Moment hierarchy for the spin-1/2 XY model in a field on the rhombohedral lattice, J = (1, 0.5), h = 3

Spins 1/2 with Pauli matrices X, Y, Z sit on the infinite rhombohedral lattice (triangular layers in ABC stacking). Its 3D cell has one site (A), and A(1,−1,0) is A shifted by (1,−1,0) cells. Each cell's six bonds form two symmetry classes:
class 1, J₁ = 1: A–A(1,−1,0), A–A(1,0,1), A–A(0,1,1) (in a layer, making sheets)
class 2, J₂ = 0.5: A–A(1,0,0), A–A(0,1,0), A–A(0,0,1) (between layers, making a connected net)
H = Σ J (XᵢXⱼ + YᵢYⱼ) − h Σ Zᵢ counts each bond once, with h = 3. Bound the ground-state energy per site, e.

Bounds and proved ranges are rounded outwards (lower ends down, upper ends up), and a tiny safety margin can shift even round values. Gaps and percentages come from the printed numbers.

Let t₁, t₂ be the means of ⟨XX + YY⟩ over each class and m that of ⟨Z⟩ over the sites. Then e = 3t₁ + 1.5 t₂ − 3m. Averaged over spin rotations about z, a bond has ⟨XX⟩ = ⟨YY⟩ = t/2. Squares give a first bound. Products are symmetrized, so that anticommuting strings cancel, and a string outside H is bounded by ±1.
Call A site 0 and A(1,−1,0), A(−1,1,0), A(1,0,1), A(−1,0,−1), A(0,1,1), A(0,−1,−1), A(1,0,0), A(−1,0,0), A(0,1,0), A(0,−1,0), A(0,0,1), A(0,0,−1) sites 1 to 12, with T₁ = X₀X₁+X₀X₂+X₀X₃+X₀X₄+X₀X₅+X₀X₆+Y₀Y₁+Y₀Y₂+Y₀Y₃+Y₀Y₄+Y₀Y₅+Y₀Y₆, T₂ = X₀X₇+X₀X₈+X₀X₉+X₀X₁₀+X₀X₁₁+X₀X₁₂+Y₀Y₇+Y₀Y₈+Y₀Y₉+Y₀Y₁₀+Y₀Y₁₁+Y₀Y₁₂ and T₃ = Z₀. For V = −1.78 − 0.15 T₁ − 0.07 T₂ + T₃,
  0 ≤ V² = 3.1684 + 0.534 T₁ + 0.2492 T₂ − 3.56 T₃ + 0.0225 T₁² + 0.021 T₁T₂ − 0.3 T₁T₃ + 0.0049 T₂² − 0.14 T₂T₃ + T₃².
On average T₁ = 6t₁, T₂ = 6t₂, T₃ = m, T₁² ≤ 60 + 12t₁, T₁T₂ ≤ 48 + 12t₂, T₁T₃ = 0, T₂² ≤ 60 + 12t₁, T₂T₃ = 0 and T₃² = 1, so 3.5328 t₁ + 1.7472 t₂ − 3.56 m ≥ −6.8204.
Multiplying by 0.8492 gives e ≥ −5.79189 + R, with the remainder R = −0.00006 t₁ + 0.01628 t₂ + 0.02316 m (rounded away from zero). Since t₁ ≤ 2, t₂ ≥ −2 and m ≥ −1, R ≥ −0.05584. So e ≥ −5.8478.

Any state bounds e from above. These repeat a unit along the given cell vectors, perhaps with commuting or disjoint gates on top, so that interval arithmetic can evaluate them on the infinite lattice.
optimized unit | repeated by | e ≤
seven unentangled spins | (1,2,1) (1,0,2) (1,−1,−1) | −3.0057
one spin with 6 commuting gates exp(−iθSᶻSᶻ), one a bond, in local axes | (1,0,0) (0,1,0) (0,0,1) | −3 + 10⁻⁶
one 16-site cluster | (3,0,2) (1,−1,−2) (0,2,0) | −3.0058
one 16-site cluster joined by four 4-site gates | (3,0,2) (1,−1,−2) (0,2,0) | −3.0062

The matrix ⟨P†Q⟩ over any list of operators is positive semidefinite in every state. A ground state averaged over symmetries keeps its energy, so entries can be equated under translations and 12 point operations, and many vanish or coincide by spin symmetries and time reversal. Optimizing over the remaining entries, or moments, is a semidefinite program, whose dual certificate is verified in interval arithmetic. The list is centred on A, with 1 included, and reach is the sum of an operator's sites' distances from the centre, in bonds. For example, with A, A(1,−1,0), A(1,0,0), A(−1,1,0) as sites 0 to 3, the matrix's real part includes
P \ Q | X₀ | X₁ | X₂ | iZ₀Y₂ | iZ₀Y₃
X₀ | 1 | (1/2)t₁ | (1/2)t₂ | (1/2)t₂ | (1/2)t₁
X₁ | (1/2)t₁ | 1 | (1/2)t₂ | 0 | 0
X₂ | (1/2)t₂ | (1/2)t₂ | 1 | −⟨Z₀Z₂⟩ | 0
iZ₀Y₂ | (1/2)t₂ | 0 | −⟨Z₀Z₂⟩ | 1 | ⟨Y₂Y₃⟩
iZ₀Y₃ | (1/2)t₁ | 0 | 0 | ⟨Y₂Y₃⟩ | 1

rung | operators added (how many) | moments | e ≥ | relative gap to −3.0062 | uncertified t₁, t₂, m | seconds
1 | X, Y, Z to reach 1 (39); H's own bond strings to reach 1 (24) | 28 | −3.1781 | 5.7% | −0.65, −0.24, 0.29 | <0.1
2 | X, Y, Z to reach 2 (165); H's own bond strings to reach 2 (72) | 209 | −3.1780 | 5.7% | −0.65, −0.24, 0.29 | 0.4
3 | other Pauli strings on bonds to reach 2 (252) | 632 | −3.0879 | 2.7% | −0.36, −0.18, 0.58 | 2
4 | X, Y, Z to reach 3 (441); H's own bond strings to reach 3 (240) | 1492 | −3.0738 | 2.2% | −0.31, −0.14, 0.65 | 12

Starting from rung 3's −3.0879, each group of operators is either dropped or extended by one shell, and the extensions' gains were used to choose rung 4:
operators | e ≥ if dropped | next reach (how many) | moments | e ≥ if extended
X, Y, Z | −3.1564 | 3 (441) | 1050 | −3.0853
H's own bond strings | −3.1191 | 3 (240) | 1049 | −3.0752
other Pauli strings on bonds | −3.1780 | not run | – | –
Dropping other Pauli strings on bonds costs most, 0.0901 or 110% of that rung's gap. Of the extensions that were run, that of H's own bond strings gains most, 0.0127 or 16% of that rung's gap.

Rung 4 raises the −5.8478 worked out above to −3.0738, with a separate certificate that isn't printed. So −3.0738 ≤ e ≤ −3.0062. Diagonalizing 15 sites with periods (2,1,1) (2,−2,1) (1,−2,−2) gives an uncertified −3.0000, which the upper bound rules out for the infinite lattice. Minimizing and maximizing a mean under rung 3 and e ≤ −3.0062 bounds it too.
symmetry-averaged mean | rung 4, uncertified | best trial state | proved range
t₁ | −0.307 | −0.059 | −0.471 to −0.022
t₂ | −0.144 | −0.031 | −0.333 to −0.004
m | 0.646 | 0.927 | 0.417 to 0.976
XX on A–A(1,1,1) (2 steps) | 0.126 | not run | 0.004 to 0.442
XX on A–A(1,1,0) (2 steps) | 0.035 | not run | −0.149 to 0.159
XX on A–A(2,1,1) (3 steps) | −0.057 | not run | −0.177 to 0.045
XX on A–A(2,−2,1) (3 steps) | −0.131 | not run | not run

At other values of h, rung 3 and a state with commuting gates, its repeating unit and angles chosen afresh for each row, give these bounds, beside the rung's uncertified means:
h | e ≥ | e ≤ | relative gap | t₁ | t₂ | m | XX on A–A(1,1,1)
0 | −2.1505 | −1.7154 | 25% | −0.57 | −0.30 | 0.00 | 0.25
1 | −2.2576 | −1.8497 | 22% | −0.54 | −0.28 | 0.22 | 0.25
2 | −2.5894 | −2.2669 | 14% | −0.45 | −0.25 | 0.43 | 0.22
4 | −4.0001 | −3.9999 | 0.0050% | 0.00 | 0.00 | 1.00 | 0.00
5 | −5.0001 | −4.9999 | 0.0040% | 0.00 | 0.00 | 1.00 | 0.00
7 | −7.0001 | −6.9999 | 0.0029% | 0.00 | 0.00 | 1.00 | 0.00